Charge transfer with three strictly correlated electrons on 9 sites of a square lattice

A finite lattice model has three electrons, at most one per site. The sites are A (0,0), B (1,0), C (2,0), D (0,1), E (1,1), F (2,1), G (3,1), H (1,2), J (3,2):

  A B C
  D E F G
    H   J

The gate-screened pair energy 200(1/r − 1/√(r² + 9)) is rounded to w = 137, 81, 45, 36, 22, 20, 17, 13 at squared distances r² = 1, 2, 4, 5, 8, 9, 10, 13. For 0 ≤ x ≤ 0.6 the mean occupations are ρ = A x, B 0.2, C 0.4, D 0.2, E x, F 0.6 − x, G 0.5, H 0.3, J 0.8 − x. A plan is a mixture of configurations (lists of occupied sites) with these means, and V(x) is the least mean repulsion of any plan.

The pair energies are
    B   C   D   E   F   G   H   J
A 137  45 137  81  36  17  36  13
B     137  81 137  81  36  45  22
C          36  81 137  81  36  36
D             137  45  20  81  17
E                 137  45 137  36
F                     137  81  81
G                          36 137
H                              45

Lower bounds. For a potential u on the sites, let c be the least of repulsion minus summed u over the 84 configurations. Averaging over a plan gives V(x) ≥ c + Σ u_i ρ_i(x), a line of slope u_A + u_E − u_F − u_J. Each u below is optimal at the stated x, and a configuration that attains c is in brackets.
1. At x = 0, u = (0, 54, 113, 13, 77, 214, 225, 77, 178) has c = 130 − 392 = −262 (AFJ) and Σuρ = 465 − 315x, so V ≥ 203 − 315x.
2. At x = 0.6, u = (54, 118, 81, 90, 160, 87, 17, 70, 0) has c = 207 − 295 = −88 (ACE) and Σuρ = 155.7 + 127x, so V ≥ 67.7 + 127x.
3. Lines 1 and 2 cross at x ≈ 0.31, where u = (0, 28, 64, 13, 83, 124, 60, 29, 6) has c = 143 − 143 = 0 (AEG) and Σuρ = 151.7 − 47x, so V ≥ 151.7 − 47x.
4. Lines 1 and 3 cross at x ≈ 0.19, where u = (0, 54, 90, 13, 77, 144, 155, 29, 107) has c = 130 − 251 = −121 (AFJ) and Σuρ = 307.6 − 174x, so V ≥ 186.6 − 174x.
5. Lines 2 and 3 cross at x ≈ 0.48, where u = (36, 82, 88, 31, 95, 124, 42, 23, 0) has c = 218 − 248 = −30 (ACF) and Σuρ = 160.1 + 7x, so V ≥ 130.1 + 7x.
6. Lines 1 and 4 cross at x ≈ 0.12, where u = (0, 54, 113, 13, 77, 167, 178, 29, 130) has c = 130 − 297 = −167 (AFJ) and Σuρ = 360.5 − 220x, so V ≥ 193.5 − 220x.
7. Lines 3 and 4 cross at x ≈ 0.27, where u = (0, 28, 64, 13, 83, 124, 129, 29, 75) has c = 143 − 212 = −69 (AEG) and Σuρ = 241.4 − 116x, so V ≥ 172.4 − 116x.
8. Lines 3 and 5 cross at x = 0.4, where u = (30, 70, 88, 25, 89, 124, 48, 23, 0) has c = 218 − 242 = −24 (ACF) and Σuρ = 159.5 − 5x, so V ≥ 135.5 − 5x.
9. Lines 2 and 5 cross at x = 0.52, where u = (36, 82, 59, 72, 136, 95, 13, 64, 0) has c = 117 − 159 = −42 (ACH) and Σuρ = 137.1 + 77x, so V ≥ 95.1 + 77x.
10. Lines 4 and 7 cross at x ≈ 0.24, where u = (0, 54, 90, 13, 83, 150, 155, 29, 101) has c = 130 − 251 = −121 (AFJ) and Σuρ = 306.4 − 168x, so V ≥ 185.4 − 168x.
11. Lines 3 and 8 cross at x ≈ 0.39, where u = (0, 28, 58, 13, 77, 112, 48, 23, 0) has c = 143 − 125 = 18 (AEG) and Σuρ = 129.5 − 35x, so V ≥ 147.5 − 35x.
12. Lines 2 and 9 cross at x ≈ 0.55, where u = (44, 98, 67, 80, 144, 87, 13, 64, 0) has c = 117 − 175 = −58 (ACH) and Σuρ = 140.3 + 101x, so V ≥ 82.3 + 101x.
13. Lines 2 and 12 cross at x ≈ 0.56, where u = (48, 106, 75, 84, 148, 87, 17, 64, 0) has c = 117 − 187 = −70 (ACH) and Σuρ = 147.9 + 109x, so V ≥ 77.9 + 109x.

Upper bounds. At both ends, and wherever the highest line changes, a plan attains it:
x = 0: 0.3 CGJ + 0.2 BFJ + 0.2 DFJ + 0.1 CGH + 0.1 FGH + 0.1 FHJ costs 0.3·254 + 0.2·184 + 0.2·143 + 0.1·153 + 0.1·254 + 0.1·207 = 203.
Lines 1 and 6, x = 9.5/95 = 0.1: 0.3 CGH + 0.2 BFJ + 0.2 DFJ + 0.1 AFJ + 0.1 CGJ + 0.1 EGJ costs 0.3·153 + 0.2·184 + 0.2·143 + 0.1·130 + 0.1·254 + 0.1·218 = 171.5.
Lines 6 and 4, x = 6.9/46 = 0.15: 0.3 CGH + 0.2 BFJ + 0.15 AFJ + 0.15 EGJ + 0.1 DFJ + 0.05 CDG + 0.05 CDJ costs 0.3·153 + 0.2·184 + 0.15·130 + 0.15·218 + 0.1·143 + 0.05·137 + 0.05·89 = 160.5.
Lines 4 and 10, x = 1.2/6 = 0.2: 0.2 AFJ + 0.2 CGH + 0.1 BFJ + 0.1 BGH + 0.1 CDG + 0.1 CEJ + 0.1 DFJ + 0.1 EGJ costs 0.2·130 + 0.2·153 + 0.1·184 + 0.1·117 + 0.1·137 + 0.1·153 + 0.1·143 + 0.1·218 = 151.8.
Lines 10 and 7, x = 13/52 = 0.25: 0.25 AFJ + 0.2 BGH + 0.15 CEJ + 0.1 CDG + 0.1 CGH + 0.1 DFJ + 0.05 CEG + 0.05 EGJ costs 0.25·130 + 0.2·117 + 0.15·153 + 0.1·137 + 0.1·153 + 0.1·143 + 0.05·207 + 0.05·218 = 143.4.
Lines 7 and 3, x = 20.7/69 = 0.3: 0.2 AFJ + 0.2 BGH + 0.2 CEJ + 0.1 AEG + 0.1 CDG + 0.1 CGH + 0.1 DFJ costs 0.2·130 + 0.2·117 + 0.2·153 + 0.1·143 + 0.1·137 + 0.1·153 + 0.1·143 = 137.6.
Lines 3 and 11, x = 4.2/12 = 0.35: 0.25 CEJ + 0.2 BGH + 0.15 AFJ + 0.15 CDG + 0.1 AEG + 0.05 AFH + 0.05 AGH + 0.05 DFJ costs 0.25·153 + 0.2·117 + 0.15·130 + 0.15·137 + 0.1·143 + 0.05·153 + 0.05·89 + 0.05·143 = 135.25.
Lines 11 and 8, x = 12/30 = 0.4: 0.2 AEG + 0.2 BGH + 0.2 CEJ + 0.1 AFH + 0.1 AFJ + 0.1 CDG + 0.1 CDJ costs 0.2·143 + 0.2·117 + 0.2·153 + 0.1·153 + 0.1·130 + 0.1·137 + 0.1·89 = 133.5.
Lines 8 and 5, x = 5.4/12 = 0.45: 0.3 AEG + 0.2 BGH + 0.2 CDJ + 0.15 CEJ + 0.1 AFH + 0.05 ACF costs 0.3·143 + 0.2·117 + 0.2·89 + 0.15·153 + 0.1·153 + 0.05·218 = 133.25.
Lines 5 and 9, x = 35/70 = 0.5: 0.35 AEG + 0.15 BGH + 0.15 CDJ + 0.15 CEJ + 0.1 ACH + 0.05 AFH + 0.05 BDF costs 0.35·143 + 0.15·117 + 0.15·89 + 0.15·153 + 0.1·117 + 0.05·153 + 0.05·207 = 133.6.
Lines 9 and 12, x = 12.8/24 = 8/15: 11/30 AEG + 2/15 ACH + 2/15 BGH + 2/15 CEJ + 0.1 CDJ + 1/15 BDF + 1/30 AEJ + 1/30 CDH costs (11/30)·143 + (2/15)·117 + (2/15)·117 + (2/15)·153 + 0.1·89 + (1/15)·207 + (1/30)·130 + (1/30)·153 = 817/6.
Lines 12 and 13, x = 4.4/8 = 0.55: 0.4 AEG + 0.15 ACH + 0.15 CEJ + 0.1 BGH + 0.05 BDF + 0.05 BDJ + 0.05 CDH + 0.05 CDJ costs 0.4·143 + 0.15·117 + 0.15·153 + 0.1·117 + 0.05·207 + 0.05·120 + 0.05·153 + 0.05·89 = 137.85.
Lines 13 and 2, x = 10.2/18 = 17/30: 0.4 AEG + 1/6 ACH + 1/6 CEJ + 1/15 BDJ + 1/15 BGH + 1/15 CDH + 1/30 BDF + 1/30 BDG costs 0.4·143 + (1/6)·117 + (1/6)·153 + (1/15)·120 + (1/15)·117 + (1/15)·153 + (1/30)·207 + (1/30)·137 = 419/3.
x = 0.6: 0.4 AEG + 0.1 ACE + 0.1 ACH + 0.1 BDJ + 0.1 BGH + 0.1 CDH + 0.1 CEJ costs 0.4·143 + 0.1·207 + 0.1·117 + 0.1·120 + 0.1·117 + 0.1·153 + 0.1·153 = 143.9.
Mixing neighbouring plans attains it in between, so V is exact throughout. Its greatest sag below its end-to-end chord is 35.85, and relative to that the largest gap was 86% with 2 lines, 30% with 3, 12% with 4, 4.8% with 5 or 6, 3.9% with 7 or 8, 1.2% with 9 or 10, 0.98% with 11 and 0.26% with 12.

At a kink two potentials are optimal, so their difference stops a combination of counts n from fluctuating:
x | slope | in every optimal plan
0.1 | −315 → −220 | 48n(HJ) + 47n(FG) = 95
0.15 | −220 → −174 | n(CFGJ) = 2
0.2 | −174 → −168 | n(EF) − n(J) = 0
0.25 | −168 → −116 | n(ADEH) = 1
0.3 | −116 → −47 | n(GJ) = 1
0.35 | −47 → −35 | n(ABD) − n(FG) = 0
0.4 | −35 → −5 | 7n(B) + 5n(AC) + 2n(DEF) = 7, and also n(ABC) = 1
0.45 | −5 → 7 | 2n(B) + n(ADE) − n(G) = 1
0.5 | 7 → 77 | 70n(DEH) + 29n(ABJ) = 99
8/15 | 77 → 101 | n(B) − n(GHJ) − 2n(F) = −1
0.55 | 101 → 109 | n(BC) − n(FHJ) = 0
17/30 | 109 → 127 | n(BE) − n(FGJ) = 0
For any bias b between −315 and −220, V(x) − bx is least at x = 0.1.